Li₃H⁹⁺ as a centred triangle, lowest π state: a lower bound from the local energy, built term by term

An electron moves around these fixed nuclei, with positions (x, y, z) in bohr:
  1: charge 1 at (0, 0, 0)
  2: charge 3 at (4, 0, 0)
  3: charge 3 at (−2, 3.46, 0)
  4: charge 3 at (−2, −3.46, 0)
E is the lowest level that is odd in z. In atomic units, without the constant repulsion between the nuclei, H = −∇²/2 + V, where V is the sum over the nuclei of −(charge)/(distance from the nucleus). The lowest such state is χ = z times a positive function, as it has no nodes beyond those that its symmetry forces. Since ∇²χ = 0, ∇²(χf) = χΔf, where Δf = ∇²f + 2∇χ·∇f/χ.
A variational calculation with many Gaussians gives E ≈ −2.2674 (computed). The task is to prove a lower bound without a basis set.

Terms that are alike share a coefficient, and are written as sums:
  Σ is over all the nuclei
  Σ_A is over nucleus 1
  Σ_B is over nuclei 2, 3 and 4
  Σ_K is over the pairs (1, 2), (1, 3) and (1, 4), 4.0 apart
Inside a sum, a is the electron's distance from the first nucleus and b from the second. So |∇a| = 1 and Δa = 4/a, and c = ∇a·∇b is the cosine of the angle between the directions to the two nuclei. Also r² = x² + y² + z².

The local energy of φ = χ exp(−S) is
  W = Hφ/φ = V + ΔS/2 − |∇S|²/2.
For any state ψ of this symmetry, integration by parts gives ⟨ψ|H − W|ψ⟩ = ∫|∇ψ − ψ∇φ/φ|²/2 ≥ 0, so E ≥ inf W (Barta's inequality). Here S must be finite inside the region. It may have cusps, but no kink across a surface, which would add a delta function to W. W is concave in the coefficients of S, so optimizing them is a convex problem with one constraint for each configuration, and only a few constraints are active. Adding a multiple of f to S changes W at the rate Δf/2 − ∇S·∇f. It can raise the best bound by at most its coefficient times the sum of these rates, weighted by the active constraints' Lagrange multipliers. Limits are for ε → 0⁺. Where W diverges, the constraint is that its leading coefficient is not negative, and the rates are those of that coefficient. The rates use the printed coefficients. Multipliers and optimized values are only computed. The multipliers add up to 1, apart from those where W diverges, and negligible ones are left out. “Proved” means that W ≥ the bound was verified for all configurations by interval arithmetic on boxes, with 1/r as a coordinate far away, and with each pole bounded through its coefficient. Proved bounds are rounded down, and the gaps and their percentages come from the bounds and E as printed.

Start with S = α Σ_A(a) + β Σ_B(a), a product of orbitals on all the nuclei. W's poles at the nuclei must not be negative, so α ≥ 1/2 and β ≥ 3/2. But far away all the ∇a are parallel, so |∇S|² tends to at least 25, and the best bound is only −25/2. S needs each cusp only near its own nucleus.

Each new term comes from a scan of simple ones, with additive constants sized from the variational calculation. Every candidate in turn is added, with all the coefficients roughly optimized, and one is picked by how close its bound comes to the computed E, with a penalty for a long formula. The other candidates shown are sampled afterwards, favouring those that gain, but leaving out any that beat it or nearly tie. Pairs of the candidates shown are tried too, though some may be skipped. A pair is kept only if it looks clearly better than those tried that include the term picked and have no tiny coefficient. The search also tries dropping a term that it added earlier, or changing any additive constant in it. These tries are reported only when they are adopted.

Round 1. About 130 candidates are tried for a term γf, including these:
  f = Σ_K((a − b)²), Δf = Σ_K(20 − 8a/b − 8b/a − 4c).
  f = ln(Σ(exp(−3a))), for which, with m for the sum, ∇m = Σ((−3 exp(−3a))∇a), Δm = Σ((9 − 12/a) exp(−3a)) and Δf = Δm/m − |∇m|²/m².
  f = Σ_B(1/(0.5 + a²)), Δf = Σ_B(8a²/(0.5 + a²)³ − 10/(0.5 + a²)²).
  f = (x³ − 3xy²)/(5 + r²)², Δf = −44x³/(5 + r²)³ + 132xy²/(5 + r²)³ + 24r²x³/(5 + r²)⁴ − 72r²xy²/(5 + r²)⁴.
  f = ln(30 Σ_A(exp(−0.8a)) + Σ_B(exp(−0.8a))).
  f = Σ_K(a/(2 + b)), Δf = Σ_K(4/(a(2 + b)) − 4a/(b(2 + b)²) − 2c/(2 + b)² + 2a/(2 + b)³).
  f = ln(0.5 Σ_A(exp(−0.8a)) + Σ_B(exp(−0.8a))).
With all the coefficients optimized again:
  f | best γ | bound
  Σ_K((a − b)²) | −0.091 | −2.43
  ln(Σ(exp(−3a))) | −0.31 | −3.04
  Σ_B(1/(0.5 + a²)) | no gain (meaning under about 1% of what is left to gain)
  (x³ − 3xy²)/(5 + r²)² | no gain
  ln(30 Σ_A(exp(−0.8a)) + Σ_B(exp(−0.8a))) | −4.6 | −2.76
  Σ_K(a/(2 + b)) | −2.9 | −3.10
  ln(0.5 Σ_A(exp(−0.8a)) + Σ_B(exp(−0.8a))) | −1.8 | −2.32
Keep ln(0.5 Σ_A(exp(−0.8a)) + Σ_B(exp(−0.8a))), so that S = α Σ_A(a) + β Σ_B(a) + γ ln(0.5 Σ_A(exp(−0.8a)) + Σ_B(exp(−0.8a))).
With γ = −1.81, β = 0.13 and α = −0.104, E ≥ −2.318 is proved, which leaves a gap of 0.051 to the computed E.
At the optimum, the active constraints are:
  (1) (−1.34, 2.31, 1.35), 1.9 from nucleus 3: multiplier 0.6
  (2) (−2.4, 4.2, 0), 0.84 from nucleus 3: multiplier 0.22
  (3) (0, 0, 2.8), 2.8 from nucleus 1: multiplier 0.18

Round 2. About 120 candidates are tried for a term δf, including these:
  f = Σ_K((a − b)²).
  f = Σ_B(1/(0.5 + a²)).
  f = Σ_K((a − b)³), Δf = Σ_K(−12a²/b + 48a + 12b²/a − 48b − 12ac + 12bc).
  f = 1/Σ(a), for which, with m for the sum, ∇m = Σ((1)∇a), Δm = Σ(4/a) and Δf = 2|∇m|²/m³ − Δm/m².
  f = Σ_K(ln(2 + ab)), Δf = Σ_K(4a/(b(2 + ab)) + 4b/(a(2 + ab)) + 2c/(2 + ab) − a²/(2 + ab)² − b²/(2 + ab)² − 2abc/(2 + ab)²).
  f = Σ_K(ln(5 + (a − b)²)), Δf = Σ_K(8(a − b)/(a(5 + (a − b)²)) − 8(a − b)/(b(5 + (a − b)²)) + 4(1 − c)/(5 + (a − b)²) + 8(a − b)²(c − 1)/(5 + (a − b)²)²).
With all the coefficients optimized again:
  f | rates at (1), (2), (3) | weighted sum | best δ | bound
  Σ_K((a − b)²) | 3.0, −15, 5.4 | −0.53 | −0.011 | −2.312
  Σ_B(1/(0.5 + a²)) | 0.15, 0.16, 0.030 | 0.13 | 0.018 | −2.315
  Σ_K((a − b)³) | 12, −99, −25 | −19 | −0.0010 | −2.300
  1/Σ(a) | −0.0044, 0.0087, 0.0061 | 0.00037 | 3.5 | −2.316
  Σ_K(ln(2 + ab)) | 0.46, −0.79, −0.83 | −0.047 | −0.034 | −2.316
  Σ_K(ln(5 + (a − b)²)) | 0.34, −0.73, 0.32 | 0.10 | 0.17 | −2.310
Keep Σ_K((a − b)³), so that S = α Σ_A(a) + β Σ_B(a) + γ ln(0.5 Σ_A(exp(−0.8a)) + Σ_B(exp(−0.8a))) + δ Σ_K((a − b)³).
With δ = −0.001, γ = −1.77, β = 0.14 and α = −0.073, E ≥ −2.301 is proved, which leaves a gap of 0.034.
At the optimum, the active constraints are:
  (1) (−2.1, 2.32, 1.16), 1.6 from nucleus 3: multiplier 0.6
  (2) (−3.07, 3.68, 0), 1.1 from nucleus 3: multiplier 0.32
  (3) (−3.2, 2.5, 0), 1.5 from nucleus 3: multiplier 0.08

Round 3. About 120 candidates are tried for a term ηf, including these:
  f = ln(Σ(1/(1 + a))), for which, with m for the sum, ∇m = Σ((−1/(1 + a)²)∇a), Δm = Σ(2/(1 + a)³ − 4/(a(1 + a)²)) and Δf = Δm/m − |∇m|²/m².
  f = ln(Σ(1/(10 + a²))), for which, with m for the sum, ∇m = Σ((−2a/(10 + a²)²)∇a), Δm = Σ(8a²/(10 + a²)³ − 10/(10 + a²)²) and Δf = Δm/m − |∇m|²/m².
  f = Σ_K(1/(a² + b²)), Δf = Σ_K(−20/(a² + b²)² + 8a²/(a² + b²)³ + 8b²/(a² + b²)³ + 16abc/(a² + b²)³).
  f = ln(Σ(exp(−1.2a))), for which, with m for the sum, ∇m = Σ((−1.2 exp(−1.2a))∇a), Δm = Σ((1.44 − 4.8/a) exp(−1.2a)) and Δf = Δm/m − |∇m|²/m².
With all the coefficients optimized again:
  f | rates at (1), (2), (3) | weighted sum | best η | bound
  ln(Σ(1/(1 + a))) | 0.016, 0.10, 0.090 | 0.049 | 0.13 | −2.295
  ln(Σ(1/(10 + a²))) | −0.070, 0.044, 0.011 | −0.027 | −0.44 | −2.291
  Σ_K(1/(a² + b²)) | −0.0152, 0.0297, 0.0128 | 0.0014 | no gain
  ln(Σ(exp(−1.2a))) | 0.11, −0.17, 0.23 | 0.03 | 0.16 | −2.299
Keep ln(Σ(1/(10 + a²))), so that S = α Σ_A(a) + β Σ_B(a) + γ ln(0.5 Σ_A(exp(−0.8a)) + Σ_B(exp(−0.8a))) + δ Σ_K((a − b)³) + η ln(Σ(1/(10 + a²))).
With η = −0.4, δ = −0.0013, γ = −1.65, β = 0.161 and α = −0.138, E ≥ −2.292 is proved, which leaves a gap of 0.025.
At the optimum, the active constraints are:
  (1) (−1.9, 3.16, 1.61), 1.6 from nucleus 3: multiplier 0.83
  (2) (−1.3, 2.3, 0), 1.4 from nucleus 3: multiplier 0.12
  (3) (−2.2, 3.8, 0), 0.39 from nucleus 3: multiplier 0.05

Round 4. About 110 candidates are tried for a term ζf, including these:
  f = ln(0.03 Σ_A(exp(−0.8a)) + Σ_B(exp(−0.8a))).
  f = Σ_B(1/(5 + a²)), Δf = Σ_B(8a²/(5 + a²)³ − 10/(5 + a²)²).
  f = Σ_K(1/(a + b)), Δf = Σ_K(−4/(a(a + b)²) − 4/(b(a + b)²) + 4(1 + c)/(a + b)³).
  f = ln(0.2 Σ_A(exp(−2a)) + Σ_B(exp(−2a))).
  f = z²/√(5 + r²), Δf = −9z²/((5 + r²)√(5 + r²)) + 3r²z²/((5 + r²)²√(5 + r²)) + 6/√(5 + r²).
  f = ln(5 Σ_A(exp(−1.5a)) + Σ_B(exp(−1.5a))).
With all the coefficients optimized again:
  f | rates at (1), (2), (3) | weighted sum | best ζ | bound
  ln(0.03 Σ_A(exp(−0.8a)) + Σ_B(exp(−0.8a))) | 0.193, −0.435, −2.68 | −0.026 | −0.48 | −2.2835
  Σ_B(1/(5 + a²)) | 0.022, −0.046, −0.12 | 0.0067 | 0.26 | −2.2892
  Σ_K(1/(a + b)) | 0.0316, −0.203, −0.0181 | 0.00096 | no gain
  ln(0.2 Σ_A(exp(−2a)) + Σ_B(exp(−2a))) | 0.45, −1.1, −6.8 | −0.099 | −0.028 | −2.2887
  z²/√(5 + r²) | −0.40, 0.87, 0.61 | −0.20 | no gain
  ln(5 Σ_A(exp(−1.5a)) + Σ_B(exp(−1.5a))) | 0.50, −0.45, −5.0 | 0.11 | 0.038 | −2.2880
Keep ln(0.03 Σ_A(exp(−0.8a)) + Σ_B(exp(−0.8a))), so that S = α Σ_A(a) + β Σ_B(a) + γ ln(0.5 Σ_A(exp(−0.8a)) + Σ_B(exp(−0.8a))) + δ Σ_K((a − b)³) + η ln(Σ(1/(10 + a²))) + ζ ln(0.03 Σ_A(exp(−0.8a)) + Σ_B(exp(−0.8a))).
With ζ = −0.5, η = −0.4, δ = −0.0014, γ = −1.146, β = 0.1515 and α = −0.1136, E ≥ −2.2839 is proved, which leaves a gap of 0.017.
At the optimum, the active constraints are:
  (1) (−3.5, 2.8, 0), 1.6 from nucleus 3: multiplier 0.5
  (2) (−1.2, 2.1, 0), 1.6 from nucleus 3: multiplier 0.23
  (3) (0, 0, 2.8), 2.8 from nucleus 1: multiplier 0.22
  (4) (−2.2, 3.8, 0), 0.39 from nucleus 3: multiplier 0.05
  (5) (ε, 0, 0), on nucleus 1: εW → 2α − 1.29γ + 288δ − 0.315ζ − 1 (to three digits), multiplier 0.0039

Round 5. About 100 candidates are tried for a term κf, including these:
  f = 1/Σ(1/(3 + a)), for which, with m for the sum, ∇m = Σ((−1/(3 + a)²)∇a), Δm = Σ(2/(3 + a)³ − 4/(a(3 + a)²)) and Δf = 2|∇m|²/m³ − Δm/m².
  f = Σ_K(1/(2 + ab)), Δf = Σ_K(−4a/(b(2 + ab)²) − 4b/(a(2 + ab)²) − 2c/(2 + ab)² + 2a²/(2 + ab)³ + 2b²/(2 + ab)³ + 4abc/(2 + ab)³).
  f = Σ_K((a − b)²/(a + b)²), Δf = Σ_K(8(a − b)/(a(a + b)²) − 8(a − b)/(b(a + b)²) + 4(1 − c)/(a + b)² − 8(a − b)²/(a(a + b)³) − 8(a − b)²/(b(a + b)³) + 12(1 + c)(a − b)²/(a + b)⁴).
  f = 1/Σ(1/(1 + a)), for which, with m for the sum, ∇m = Σ((−1/(1 + a)²)∇a), Δm = Σ(2/(1 + a)³ − 4/(a(1 + a)²)) and Δf = 2|∇m|²/m³ − Δm/m².
The rates are left out, because not all their weighted sums are reliable.
With all the coefficients optimized again:
  f | best κ | bound
  1/Σ(1/(3 + a)) | 0.23 | −2.2817
  Σ_K(1/(2 + ab)) | −0.13 | −2.2805
  Σ_K((a − b)²/(a + b)²) | −0.047 | −2.2833
  1/Σ(1/(1 + a)) | 0.13 | −2.2816
Keep Σ_K(1/(2 + ab)), so that S = α Σ_A(a) + β Σ_B(a) + γ ln(0.5 Σ_A(exp(−0.8a)) + Σ_B(exp(−0.8a))) + δ Σ_K((a − b)³) + η ln(Σ(1/(10 + a²))) + ζ ln(0.03 Σ_A(exp(−0.8a)) + Σ_B(exp(−0.8a))) + κ Σ_K(1/(2 + ab)).
With κ = −0.13, ζ = −0.57, η = −0.7, δ = −0.00157, γ = −1, β = 0.161 and α = −0.165, E ≥ −2.2811 is proved, which leaves a gap of 0.014.

In all, S = −0.165 Σ_A(a) + 0.161 Σ_B(a) − ln(0.5 Σ_A(exp(−0.8a)) + Σ_B(exp(−0.8a))) − 0.00157 Σ_K((a − b)³) − 0.7 ln(Σ(1/(10 + a²))) − 0.57 ln(0.03 Σ_A(exp(−0.8a)) + Σ_B(exp(−0.8a))) − 0.13 Σ_K(1/(2 + ab))
gives E ≥ −2.2811. The gap is 0.60% of the binding energy, −E.